Weighted clusters for a compass–Γ-type model on the bilayer honeycomb lattice, K = (−1, −1, −1), Γ = 0.5

Spins 1/2 with Pauli matrices σ = (X, Y, Z) sit on the infinite bilayer honeycomb lattice. Its 2D cell has four sites (A1 to A4), and A3(−1,0) is A3 shifted by (−1,0) cells. Each cell's eight bonds form three symmetry classes:
class 1, K₁ = −1: x-bonds A1–A4, A2–A3(−1,0); y-bonds A1–A4(−1,0), A2–A3 (in a layer, making chains)
class 2, K₂ = −1: z-bonds A1–A4(0,−1), A2–A3(0,−1) (in a layer, making dimers)
class 3, K₃ = −1: x-bond A1–A2; y-bond A3–A4 (rungs, making dimers)
H = Σ K σᵞᵢσᵞⱼ + Γ Σ (σᵅᵢσᵝⱼ + σᵝᵢσᵅⱼ) counts each bond once, with Γ = 0.5. Here γ is the bond's own axis, and α and β are the other two. Bound the ground-state energy per site, e.

Bounds are rounded outwards (lower ones down, upper ones up). Unless stated otherwise, gaps and percentages come from the printed numbers.

Let k₁, k₂, k₃ be the means of ⟨σᵞσᵞ⟩ over each class and g₁, g₂, g₃ those of ⟨σᵅσᵝ + σᵝσᵅ⟩ over each class. Then e = −k₁ − 0.5 k₂ − 0.5 k₃ + 0.5 g₁ + 0.25 g₂ + 0.25 g₃. A symmetry that permutes the bonds' axes permutes X, Y and Z with them, by a rotation that includes time reversal if the permutation is odd. One bond is diagonal in Bell states, with levels 1, 1, −2, 0. Term by term, e ≥ −2 × 2 = −4.0000.

Any state bounds e from above. These repeat a unit along the given cell vectors, perhaps with commuting or disjoint gates on top, so that interval arithmetic can evaluate them on the infinite lattice.
optimized unit | repeated by | e ≤
eight unentangled spins | (1,0) (1,−2) | −1.1978
eight spins with 16 commuting gates exp(−iθSᶻSᶻ), one a bond, in local axes | (1,0) (1,−2) | −1.4891
one 16-site cluster | (2,0) (0,2) | −1.5182
one 16-site cluster joined by four 4-site gates | (2,0) (0,2) | −1.6042

For Anderson's cluster bound, spread one cell's total couplings, −4 for k₁, −2 for k₂, −2 for k₃, 2 for g₁, 1 for g₂ and 1 for g₃, over the matching terms in a cluster, to make an operator W. Averaged over its symmetry copies, ⟨W⟩ = 4e in the ground state, so e ≥ λ/4 for its lowest eigenvalue λ. The weights can be tuned, and other terms added with weights that cancel over equivalent places, since neither changes that average. These are four of 28 clusters tried with tuned weights, each the best trade-off of bound and simplicity in its size range, except III, picked as a weaker contrast:
I, A1 with its four neighbours and one further site: A1, A4(0,−1), A4(−1,0), A4, A2, A3(0,−1)
II, a class-3 bond with its six neighbours: A1, A2, A3, A4(−1,0), A4, A3(−1,0), A3(0,−1), A4(0,−1)
III, an octagon: A1, A2, A3(−1,0), A2(−1,1), A3(−1,1), A4(−1,1), A1(0,1), A4
IV, a square with six of its eight neighbours: A1, A2, A3, A4, A1(0,1), A3(0,−1), A2(0,1), A4(0,−1), A1(1,0), A3(−1,0)

The table has certified lower bounds on e, with the number of free weights in brackets. The gap is from a row's best bound to the best trial state's energy, relative to that energy's magnitude, 1.6042.
cluster | sites | bonds by class | equal weights | tuned weights | added pair terms | gap | seconds
I | 6 | 2+2+2 | −2.2094 | −1.9809 (6) | −1.8902 (54) | 18% | 1
II | 8 | 4+2+4 | −2.0575 | −1.8867 (6) | −1.8674 (39) | 16% | 2
III | 8 | 4+2+2 | −2.4005 | none free | −2.3251 (3) | 45% | 0.2
IV | 10 | 4+4+4 | −2.1125 | −1.9218 (6) | not run | 20% | 5
On II, tuned weights close 38% of the gap from −2.0575 and added pair terms 4.3%. The 6 sites of I beat the 8 of III by 0.4349.

Number the sites of II from 1 to 8. Each row's terms share its weight evenly.
for | terms | equal weight | mean in a ground state of that W | tuned weight
k₁ | 1–4, 2–3 | −2 | 0.558 | −2.456
k₁ | 1–5, 2–6 | −2 | 0.678 | −1.544
k₂ | 1–8, 2–7 | −2 | 0.329 | −2
k₃ | 1–2 | −0.5 | 0.399 | −1.826
k₃ | 3–5, 4–6 | −1 | 0.469 | −0.393
k₃ | 7–8 | −0.5 | 0.867 | 0.219
g₁ | 1–4, 2–3 | 1 | −1.236 | 0.823
g₁ | 1–5, 2–6 | 1 | −1.024 | 1.177
g₂ | 1–8, 2–7 | 1 | −0.733 | 1
g₃ | 1–2 | 0.25 | −0.325 | 0.826
g₃ | 3–5, 4–6 | 0.5 | −1.135 | −0.211
g₃ | 7–8 | 0.25 | −1.426 | 0.385
Equal weights let g₃ be −1.426 on 7–8 but −0.325 on the equivalent 1–2. Tuning gives these two terms the weights 0.39 and 0.83, and both means become −0.775 in a mixture of the tuned W's lowest states. With these rounded weights, interval Cholesky factorization proves W ≥ −7.5471, so e ≥ −1.8868. The table's −1.8867 comes from a separate certificate, with the weights tuned to seven decimals.

That optimum still tells apart operators that the lattice makes equivalent. Added terms equalize the sets (a), (b) and (c) in turn, each the best of up to four tried, using five of the 33 further free weights.
set | added terms | mean just before its turn | weight
(a) | Y₁Z₇, Y₂Z₈ | −0.171 | −1.05
(a) | Z₁X₇, Z₂X₈ | −0.069 | 1.05
(b) | Y₁Z₂, Z₁Y₂ | −0.378 | 0
(b) | X₃Z₅, X₄Z₆ | −0.319 | 0.41
(b) | Z₃X₅, Z₄X₆ | −0.436 | −0.41
(b) | X₇Z₈, Z₇X₈ | −0.378 | 0
(c) | Z₂X₃, Z₁X₄ | −0.557 | −0.27
(c) | Y₁Z₅, Y₂Z₆ | −0.491 | 0.27
The twelve earlier weights are now −2.21, −1.79, −2, −1.55, −0.5, 0.05, 1.07, 0.93, 1, 1.23, −0.23, 0. With this rounding, W ≥ −7.4760, so e ≥ −1.8690, a gain of 0.0178. With unrounded weights, the three steps bring 71.5%, 14.8% and 13.7% of the gain. The table's −1.8674 comes from a separate certificate, with all 39 free weights tuned to seven decimals.

The best lower bound is the table's entry for II with added pair terms, whose certificate isn't printed. So −1.8674 ≤ e ≤ −1.6042, which is 0.4064 to 0.6696 below the unentangled state's −1.1978. Diagonalizing 16 sites with periods (2,0) (1,−2) gives an uncertified −1.6195.
uncertified mean | optimum of cluster II | best trial state | difference × coefficient in e
k₁ | 0.5429 | 0.4820 | 0.0609
k₂ | 0.4011 | 0.1276 | 0.1368
k₃ | 0.4689 | 0.5653 | −0.0482
g₁ | −1.0451 | −0.7756 | 0.1348
g₂ | −0.6872 | −0.7152 | −0.0070
g₃ | −0.7802 | −0.8368 | −0.0142
The last column adds up to 0.2631, which differs from cluster II's gap of 0.2632 owing to rounding.

Retuning cluster II, without added terms, at other values of Γ gives these bounds, beside some of its uncertified means:
Γ | e ≥ | g₁ | g₂ | g₃
−0.1 | −1.2471 | 0.89 | 0.92 | 0.85
0.1 | −1.2210 | −0.89 | −0.50 | −0.70
0.3 | −1.5415 | −1.02 | −0.57 | −0.76
0.7 | −2.2441 | −1.07 | −0.69 | −0.81
0.9 | −2.6122 | −1.05 | −0.81 | −0.81
1.3 | −3.3670 | −1.06 | −0.86 | −0.83
Used as a trial state at another Γ, the original ground state has energy e + (g₁ + 0.5 g₂ + 0.5 g₃)(Γ − 0.5), which can't be below that row's bound. Since e ≤ −1.6042, Γ = 1.3 gives g₁ + 0.5 g₂ + 0.5 g₃ ≥ (−3.3670 + 1.6042)/0.8 ≥ −2.204 and Γ = 0.1 gives g₁ + 0.5 g₂ + 0.5 g₃ ≤ (−1.2210 + 1.6042)/(−0.4) ≤ −0.958.